Traces of powers of H for six Pauli strings on four qubits

Each site has a spin ½ with Pauli matrices X, Y, Z, and a string is a product of these. From symmetries and four moments of the spectrum, bound the lowest eigenvalue E₀ of
  (a) H = Z₄ + Z₁X₂ − Z₁X₃ + X₂Z₃ − Y₂Z₃ − X₁X₃X₄
  (b) H = −Z₄ − Z₁X₂ + 2Z₁X₃ + 2X₂Z₃ − 2Y₂Z₃ − X₁X₃X₄
  (c) H = 2Z₄ − Z₁X₂ + 3Z₁X₃ + 2X₂Z₃ + Y₂Z₃ + X₁X₃X₄

Bounds are rounded outwards (lower ones down, upper ones up). Percentages come from the rounded numbers as printed.

(a) Let τ be the trace divided by 16, which picks out the constant term. Then τ(H) = 0 and τ(H²) = 1 + 1 + 1 + 1 + 1 + 1 = 6. The commuting pairs give
  2(Z₄)(Z₁X₂) = 2Z₁X₂Z₄
  2(Z₄)(−Z₁X₃) = −2Z₁X₃Z₄
  2(Z₄)(X₂Z₃) = 2X₂Z₃Z₄
  2(Z₄)(−Y₂Z₃) = −2Y₂Z₃Z₄
  2(Z₁X₂)(−Z₁X₃) = −2X₂X₃
  2(Z₁X₂)(X₂Z₃) = 2Z₁Z₃
so H² = 6 + 2Z₁X₂Z₄ − 2Z₁X₃Z₄ + 2X₂Z₃Z₄ − 2Y₂Z₃Z₄ − 2X₂X₃ + 2Z₁Z₃. Pairing equal strings, τ(H³) = 0 and τ(H⁴) = 6² + 2² + 2² + 2² + 2² + 2² + 2² = 60.

By Samuelson's inequality, a value taken by a fraction w of a list is within √(variance·(1/w − 1)) of its mean. With w = 1/16, E₀ ≥ −√(6·15) = −3√10 ≥ −9.4869. But Z₁Z₄ and Y₁Z₂Y₃ commute with H and anticommute with each other, so every level is at least double. Then w = 1/8 and E₀ ≥ −√42 ≥ −6.4808.

The string Y₁X₃X₄ anticommutes with every term, so −E₀ is a level of equal multiplicity, and E₀² fills at least 1/4 of the spectrum of H². For H², the variance is τ(H⁴) − τ(H²)². Here the mean is 6 and the variance is 60 − 36 = 24. So E₀² ≤ 6 + √(24·3) = 6 + 6√2, and E₀ ≥ −3.806.

The best mixed state proportional to (H − b)² has as its energy the lower root of τ(H²)x² − τ(H³)x − τ(H²)². From 6x² − 36 = 0, E₀ ≤ −√6 ≤ −2.4494. To do better, start from the uniform mixture with Z₁X₂ = X₂Z₃ = Z₄ = −1. With c = cos θ and s = sin θ, U = exp(iθG/2) has U†PU = cP + i·sPG if P anticommutes with G. Apply U in turn for
  G = Z₁X₂Y₃, c₁ = 21/29, s₁ = 20/29
  G = Z₁Z₂Z₃, c₂ = 12/13, s₂ = 5/13
  G = X₁X₃Y₄, c₃ = 24/25, s₃ = 7/25
Only products of the fixed strings have nonzero means in the starting state, so ⟨Z₄⟩ = −c₃ = −24/25, ⟨Z₁X₂⟩ = −c₂c₃ = −288/325, ⟨Z₁X₃⟩ = s₁c₂c₃ = 1152/1885, ⟨X₂Z₃⟩ = −c₁c₂c₃ = −6048/9425, ⟨Y₂Z₃⟩ = s₂c₃ = 24/65, ⟨X₁X₃X₄⟩ = s₃ = 7/25. This gives ⟨H⟩ = −24/25 − 288/325 − 1152/1885 − 6048/9425 − 24/65 − 7/25 ≤ −3.7482.

Hence −3.806 ≤ E₀ ≤ −3.7482, a gap of 1.5% of the trial energy's depth below the spectrum's mean (at 0). Numerically (uncertified) E₀ ≈ −3.7490, so the lower bound has 99% of the slack.

(b) Here τ(H²) = 1 + 1 + 4 + 4 + 4 + 1 = 15. The commuting pairs give
  2(−Z₄)(−Z₁X₂) = 2Z₁X₂Z₄
  2(−Z₄)(2Z₁X₃) = −4Z₁X₃Z₄
  2(−Z₄)(2X₂Z₃) = −4X₂Z₃Z₄
  2(−Z₄)(−2Y₂Z₃) = 4Y₂Z₃Z₄
  2(−Z₁X₂)(2Z₁X₃) = −4X₂X₃
  2(−Z₁X₂)(2X₂Z₃) = −4Z₁Z₃
so H² = 15 + 2Z₁X₂Z₄ − 4Z₁X₃Z₄ − 4X₂Z₃Z₄ + 4Y₂Z₃Z₄ − 4X₂X₃ − 4Z₁Z₃. Pairing equal strings, τ(H³) = 0 and τ(H⁴) = 15² + 2² + 4² + 4² + 4² + 4² + 4² = 309.

With w = 1/16, E₀ ≥ −√(15·15) = −15. Again every level is at least double. Then w = 1/8 and E₀ ≥ −√105 ≥ −10.2470.

The string Y₁X₃X₄ anticommutes with every term, so E₀² fills at least 1/4 of the spectrum of H². Here the mean is 15 and the variance is 309 − 225 = 84. So E₀² ≤ 15 + √(84·3) = 15 + 6√7, and E₀ ≥ −5.5565.

From 15x² − 225 = 0, E₀ ≤ −√15 ≤ −3.8729. To do better, start from the uniform mixture with Z₁X₂ = Z₄ = 1, X₂Z₃ = −1. Apply U in turn for
  G = Z₁X₂Y₃, c₁ = 21/29, s₁ = −20/29
  G = Z₁Z₂Z₃, c₂ = 15/17, s₂ = −8/17
  G = X₁X₃Y₄, c₃ = 40/41, s₃ = −9/41
Then ⟨Z₄⟩ = c₃ = 40/41, ⟨Z₁X₂⟩ = c₂c₃ = 600/697, ⟨Z₁X₃⟩ = s₁c₂c₃ = −12000/20213, ⟨X₂Z₃⟩ = −c₁c₂c₃ = −12600/20213, ⟨Y₂Z₃⟩ = −s₂c₃ = 320/697, ⟨X₁X₃X₄⟩ = −s₃ = 9/41. This gives ⟨H⟩ = −40/41 − 600/697 + 2·(−12000/20213) + 2·(−12600/20213) − 2·(320/697) − 9/41 ≤ −5.4082.

Hence −5.5565 ≤ E₀ ≤ −5.4082, a gap of 2.7% of the trial energy's depth below the spectrum's mean (at 0). Numerically E₀ ≈ −5.4125, so the lower bound has 97% of the slack.

(c) Here τ(H²) = 4 + 1 + 9 + 4 + 1 + 1 = 20. The commuting pairs give
  2(2Z₄)(−Z₁X₂) = −4Z₁X₂Z₄
  2(2Z₄)(3Z₁X₃) = 12Z₁X₃Z₄
  2(2Z₄)(2X₂Z₃) = 8X₂Z₃Z₄
  2(2Z₄)(Y₂Z₃) = 4Y₂Z₃Z₄
  2(−Z₁X₂)(3Z₁X₃) = −6X₂X₃
  2(−Z₁X₂)(2X₂Z₃) = −4Z₁Z₃
so H² = 20 − 4Z₁X₂Z₄ + 12Z₁X₃Z₄ + 8X₂Z₃Z₄ + 4Y₂Z₃Z₄ − 6X₂X₃ − 4Z₁Z₃. Pairing equal strings, τ(H³) = 0 and τ(H⁴) = 20² + 4² + 12² + 8² + 4² + 6² + 4² = 692.

With w = 1/16, E₀ ≥ −√(20·15) = −10√3 ≥ −17.3206. Again every level is at least double. Then w = 1/8 and E₀ ≥ −2√35 ≥ −11.8322.

The string Y₁X₃X₄ anticommutes with every term, so E₀² fills at least 1/4 of the spectrum of H². Here the mean is 20 and the variance is 692 − 400 = 292. So E₀² ≤ 20 + √(292·3) = 20 + 2√219, and E₀ ≥ −7.0426.

From 20x² − 400 = 0, E₀ ≤ −2√5 ≤ −4.4721. To do better, start from the uniform mixture with Z₁X₂ = 1, Z₁X₃ = Z₄ = −1. Apply U in turn for
  G = Z₁X₂Y₃, c₁ = 4/5, s₁ = 3/5
  G = Z₁Z₂Z₃, c₂ = 40/41, s₂ = 9/41
  G = Y₁X₂X₃X₄, c₃ = 40/41, s₃ = 9/41
Then ⟨Z₄⟩ = −c₃ = −40/41, ⟨Z₁X₂⟩ = c₂c₃ = 1600/1681, ⟨Z₁X₃⟩ = −c₁c₂c₃ = −1280/1681, ⟨X₂Z₃⟩ = −s₁c₂c₃ = −960/1681, ⟨Y₂Z₃⟩ = −s₂ = −9/41, ⟨X₁X₃X₄⟩ = −c₂s₃ = −360/1681. This gives ⟨H⟩ = 2·(−40/41) − 1600/1681 + 3·(−1280/1681) + 2·(−960/1681) − 9/41 − 360/1681 ≤ −6.7632.

Hence −7.0426 ≤ E₀ ≤ −6.7632, a gap of 4.1% of the trial energy's depth below the spectrum's mean (at 0). Numerically E₀ ≈ −6.7869, so the lower bound has 92% of the slack.